A one-dimensional cluster A₂B₂ with contact forces

The real line holds two bosons A of mass 5 and two bosons B of mass 3. H = Σpᵢ²/2mᵢ + Σgᵢⱼδ(xᵢ − xⱼ) over six pairs (ħ = 1), where g(AA) = −2, g(AB) = −1 and g(BB) = −3. Is A₂B₂ stable, and where is the bottom E of its spectrum?

Decimal bounds, including those on the margin of stability, are rounded outwards (lower ones down, upper ones up). Percentages come from the printed bounds.

A pair of reduced mass μ has the cusp exp(−κ|x|), with κ = −μg: κ(AA) = 2 × 5/2 = 5, κ(AB) = 1 × 15/8 = 15/8 and κ(BB) = 3 × 3/2 = 9/2. So A₂ is bound at −½ × 5 × 2 = −5, AB is bound at −½ × 15/8 × 1 = −15/16 and B₂ is bound at −½ × 9/2 × 3 = −27/4.

Hall–Post: the internal kinetic energy is the sum of the pairs' relative ones with weights (mᵢ + mⱼ)/16, and each weight divides that pair's energy. That gives E ≥ −5/(5/8) − 4 × (15/16)/(1/2) − (27/4)/(3/8) = −67/2 = −33.5000.

Barta: E is at least the least Hψ/ψ of any positive ψ. The product ψ of the six cusps cancels every δ, and decays in each gap at the rate a = Σκ of the pairs spanning it. With vᵢ = −∂ᵢ ln ψ/mᵢ, the four orderings up to reflection have
ordering | a | v | Hψ/ψ = −Σ½mv² | probability
AABB | 35/4, 15/2, 33/4 | −7/4, 1/4, −1/4, 11/4 | −245/32 − 5/32 − 3/32 − 363/32 = −77/4 | 0.4688
ABAB | 35/4, 53/4, 33/4 | −7/4, −3/2, 1, 11/4 | −245/32 − 27/8 − 5/2 − 363/32 = −199/8 | 0.2654
ABBA | 35/4, 53/4, 35/4 | −7/4, −3/2, 3/2, 7/4 | −245/32 − 27/8 − 27/8 − 245/32 = −353/16 | 0.1251
BAAB | 33/4, 53/4, 33/4 | −11/4, −1, 1, 11/4 | −363/32 − 5/2 − 5/2 − 363/32 = −443/16 | 0.1407
The least value, in BAAB, proves E ≥ −443/16 = −27.6875. The probabilities go as 1/Πa, halved for ABBA and BAAB with no separate mirror image, and averaging with their unrounded values gives E ≤ −155171/6964 ≤ −22.2818.

The v need not be a gradient. Squaring ∂ᵢ + mᵢvᵢ proves E ≥ −max Σ½mv² whenever the separation speeds of two neighbours, before and after their exchange, add up to at least −2g: 4 for AA, 2 for AB and 6 for BB. The optimum rounds to this, with v reversed and negated in mirror images.
ordering | v | Σ½mv²
AABB | −1.9, 0.1, 0, 3 | 22.55
ABAB | −1.77, −1.19, 0.91, 2.63 | 22.402
ABBA | −1.78, −1.5, 1.5, 1.78 | 22.592
BAAB | −2.42, −1, 1, 2.42 | 22.5692
In AABB, for instance, AA has 2 × 2 = 4, AB has −0.1 + 2.1 = 2 with ABAB and BB has 2 × 3 = 6. Hence E ≥ −22.592.

For an upper bound, let the rate in a gap depend freely on the two groups that it separates: a = 9 for A–AB₂, 8.2 for B–A₂B, 8.3 for A₂–B₂ and 13 for AB–AB.
ordering | probability, rounded to sum to 1 | v | Σ½mv² | contacts Σga
AABB | 0.4386 | −1.8, 0.14, 1/30, 41/15 | 19.36 | −18 − 8.3 − 24.6 = −50.9
ABAB | 0.2801 | −1.8, −4/3, 0.96, 41/15 | 24.28 | −9 − 13 − 8.2 = −30.2
ABBA | 0.1276 | −1.8, −4/3, 4/3, 1.8 | 21.53 | −9 − 39 − 9 = −57
BAAB | 0.1537 | −41/15, −0.96, 0.96, 41/15 | 27.02 | −8.2 − 26 − 8.2 = −42.4
The unrounded entries give E ≤ −22.3837, and sums of 3, 8 and 24 such functions, with identical particles told apart and then symmetrized, give −22.4095, −22.4445 and −22.4511 (0.83 s).

Against E ≤ −22.4511, relative gaps are 49% for Hall–Post, 23% for Barta and 0.29% for the unrounded v, whose bound is −22.5159 (8 ms). Uncertified, the optimum's multipliers (and the trial state) give probability 0.403 (0.420) to AABB, 0.290 (0.282) to ABAB and 0.178 (0.167) to BAAB, the trial state's three likeliest orderings, while ⟨δ⟩ is 6.00 (6.00) for AA, 4.25 (4.25) for AB and 5.35 (5.32) for BB.

The same bound on the fragments gives thresholds of −47/4 for A₂ + B₂, at least −10.4066 for A + AB₂, at least −8.3615 for B + A₂B and −15/8 for AB + AB. So A₂B₂ is stable, by at least 10.7011 and at most 10.7659, against A₂ + B₂.